Casimir bounds for Cu₄ as a square with coupled diagonals

All 4 sites are Cu²⁺ (s = 1/2). H = Σ J Sᵢ·Sⱼ over 6 bonds (model values, cm⁻¹):
J = 20 on 1–3, 2–4
J = 10 on 1–2, 1–4, 2–3, 3–4
Bound E₀, the lowest of its 16 energies, by splitting H into solvable pieces.

Bounds are rounded outwards (lower ones down, upper ones up). Gaps come from the printed bounds.

If H is a sum of pieces, E₀ is at least the sum of their lowest eigenvalues. S(A) sums the spins on the sites A, so S(A)² = Σ s(s+1) + 2Σ Sᵢ·Sⱼ. Two such spins of sizes a and b, coupled to c (written a ⊗ b → c), have S(A)·S(B) = [c(c+1) − a(a+1) − b(b+1)]/2. Images are under the 8 symmetries generated by (2 4) and (1 2)(3 4).

Minimizing each bond, E₀ ≥ −4×10×(1/2)×(1/2 + 1) − 2×20×(1/2)×(1/2 + 1) = −60. That would need S₁·S(2,3,4) = −3×0.75 = −2.25, below its minimum −1.25.

A star is a site with some of its neighbours. A linear program shares the couplings among stars:
  5 S₁·S(2,3) ≥ −5×(1/2)×(1 + 1) = −5 [8 images]
Pairs in several pieces get their full J: 2×5 = 10 on 1–2; 4×5 = 20 on 1–3 (and pairs equivalent by symmetry). So E₀ ≥ −8×5 = −40. No weights do better: ⟨Sᵢ·Sⱼ⟩ = −0.25 on 1–2, 1–4, 2–3, 3–4; −0.75 on 1–3, 2–4 obeys all such inequalities at this energy. But it makes S(1,2,3,4)² = 3 + 2×(−4×0.25 − 2×0.75) = −2, below its minimum 0.

Adding triangles and tetrahedra:
  5 S(1,2,3,4)² ≥ 0
  10 S₁·S₃ ≥ −10×(1/2)×(1/2 + 1) = −7.5; likewise S₂·S₄
Pairs in several pieces get their full J: 2×10 = 20 on 1–3 (and pairs equivalent by symmetry). Subtract the squares' s(s+1) terms, 20×0.75 = 15. So E₀ ≥ −2×7.5 − 15 = −30.

Any state's mean energy bounds E₀ from above. A collinear state with 2, 3 down frustrates 1–4, 2–3 and gives −2×5 − 2×2.5 + 2×2.5 = −10. In a coupled state Sᵢ acts as gᵢS(A) (projection theorem), with g = 1 at first. Joining A to B adds the energy K times the product S(A)·S(B), where K = Σ J gᵢgⱼ over the bonds between them:
  S₂ with S₄, 1/2 ⊗ 1/2 → 0: product (0 − 0.75 − 0.75)/2 = −0.75, K = 20, energy −15.
  S₁ with S₃, 1/2 ⊗ 1/2 → 0: product (0 − 0.75 − 0.75)/2 = −0.75, K = 20, energy −15.
So E₀ ≤ −2×15 = −30, with S = 0.

method | certified E₀ | relative gap to −30.000
6 bonds | ≥ −60.000 | 100%
+ 16 stars | ≥ −40.000 | 33%
+ 5 triangles and tetrahedra | ≥ −30.000 | 0
SDP, ⟨O†O⟩ ≥ 0 for O linear in the spins (2 moments, <0.1 s) | ≥ −30.0001 | <0.001%
SDP, O quadratic (4 moments, <0.1 s) | ≥ −30.0001 | <0.001%
collinear | ≤ −10.000 | 67%
coupled | ≤ −30.000 | 0

The bounds meet: E₀ = −30 cm⁻¹ exactly, and the coupled state minimizes every piece of the last split at once.